Free energy of a lattice gas with plaquette interactions

Each site of the infinite square lattice is empty (0) or occupied (1). Every 2×2 block has Boltzmann weight 1 with no particle, one particle or just a diagonal pair; 2 with just an adjacent pair, three particles or four particles. Bound κ = lim Z^(1/N), where Z sums these weights on a rectangle of N sites with free boundaries. The free energy per site is −kT ln κ.

Bounds are rounded outwards (lower ones down, upper ones up), and the gaps between them come from the printed numbers.

Let λₙ and μₙ be the growth factors of Z per row on an open strip and on a cylinder, with rows of n sites. Building Z column by column instead uses a matrix S that is symmetric, because the weights are mirror symmetric. Rayleigh's principle for S, with half of a strip as trial vector, gives κ^(n−m) ≥ λₙ/λₘ for odd m < n, and tr Sⁿ gives κⁿ ≤ μₙ for even n (Calkin–Wilf).

Each growth factor is the top eigenvalue of a transfer matrix T. Rows equivalent under spatial symmetry form one class. Entry (i, j) sums the weights of all rows of class j that can follow one of class i.

Strip of 1, on 0, 1: T = [1 1; 1 1], so λ₁ = 2.
Strip of 2, on 00, 01, 11: T = [1 2 2; 1 3 2; 2 4 2] has the characteristic factor x³ − 6x² − 3x + 2, so λ₂ ≈ 6.4188.
Cylinder of 2, joined both ways round, on 00, 01, 11: T = [1 2 4; 1 5 4; 4 8 4] has the characteristic factor x³ − 10x² − 21x + 36, so μ₂ ≈ 11.548.
Strip of 3, on 000, 001, 010, 011, 101, 111: T = [1 2 1 4 1 4; 1 3 1 4 2 4; 1 2 4 8 1 4; 2 4 4 8 2 4; 1 4 1 4 4 4; 4 8 4 8 4 4] maps (19, 21, 29, 33, 24, 41) to (410, 455, 629, 714, 524, 884), so 884/41 ≤ λ₃ ≤ 524/24. Numerically, λ₃ ≈ 21.642.
Cylinder of 3, on 000, 001, 011, 111: T = [1 3 6 8; 1 6 10 8; 2 10 16 8; 8 24 24 8] maps (7, 9, 12, 19) to (258, 333, 448, 712), so 258/7 ≤ μ₃ ≤ 712/19. Numerically, μ₃ ≈ 37.285.
Strip of 4, on 0000, 0001, 0010, 0011, 0101, 0110, 0111, 1001, 1011, 1111: T = [1 2 2 4 2 2 8 1 4 8; 1 3 2 4 3 2 8 2 6 8; 1 2 5 6 5 4 12 1 6 8; 2 4 6 8 6 4 12 2 8 8; 1 3 5 6 9 4 12 2 10 8; 2 4 8 8 8 8 16 2 8 8; 4 8 12 12 12 8 16 4 12 8; 1 4 2 4 4 2 8 4 8 8; 2 6 6 8 10 4 12 4 12 8; 8 16 16 16 16 8 16 8 16 8] maps (17, 19, 24, 28, 28, 33, 42, 21, 32, 52) to (1238, 1370, 1748, 1996, 2028, 2400, 3000, 1523, 2316, 3752), so 1996/28 ≤ λ₄ ≤ 1748/24. Numerically, λ₄ ≈ 72.071.
Cylinder of 4, on 0000, 0001, 0011, 0101, 0111, 1111: T = [1 4 8 2 16 16; 1 7 12 5 24 16; 2 12 20 8 32 16; 1 10 16 17 40 16; 4 24 32 20 48 16; 16 64 64 32 64 16] maps (14, 18, 23, 26, 34, 54) to (1730, 2226, 2864, 3228, 4240, 6720), so 1730/14 ≤ μ₄ ≤ 4240/34. Numerically, μ₄ ≈ 124.43.

Each eigenvalue lies between a Rayleigh quotient and the largest ratio (Tv)ᵢ/vᵢ of a positive vector (Collatz–Wielandt), and what follows uses those enclosures unrounded, or the exact values. The table skips some odd n, takes the best m, and gives the least gap so far in ln κ over the estimated entropy, Δ ≈ 0.610 per site.
n | m | κ ≥ | κ ≤ | gap/Δ | time
2 | 1 | 3.2094 | 3.3984 | 9.4% | <0.01 s
3 | 1 | 3.2895 | – | 5.3% | <0.01 s
4 | 3 | 3.3300 | 3.3399 | 0.49% | <0.01 s
5 | 3 | 3.3352 | – | 0.23% | <0.01 s
6 | 5 | 3.33782 | 3.33839 | 0.028% | <0.01 s
8 | 7 | 3.338296 | 3.338332 | 0.0018% | <0.01 s
10 | 9 | 3.3383261 | 3.3383282 | 0.00010% | 0.02 s
12 | 11 | 3.33832791 | 3.33832805 | 6.9×10⁻⁶% | 0.05 s
14 | 13 | 3.3383280310 | 3.3383280389 | 3.9×10⁻⁷% | 0.2 s

Parity matters here: λ₃/λ₂ = 3.372 exceeds κ. The trial vector may also weight the states 0, 1 along each side of the strip: (2, 3) lifts √(λ₃/λ₁) from 3.2895 to 3.3372, and (2, 3) lifts √(λ₅/λ₃) from 3.335227 to 3.338304.

Altogether 1.2054700921 ≤ ln κ ≤ 1.2054700945. With all weights raised to the powers 1 ∓ 0.0002, μ₁₄ gives κ ≤ 3.3379302358 and κ ≤ 3.3387259034. As ln κ is convex in that power, chords to κ ≥ 3.3383280310 bound its slope, the mean log weight per site: 0.595835 ≤ ⟨ln w⟩ ≤ 0.595881. So the entropy has 0.609589 ≤ ln κ − ⟨ln w⟩ ≤ 0.609636.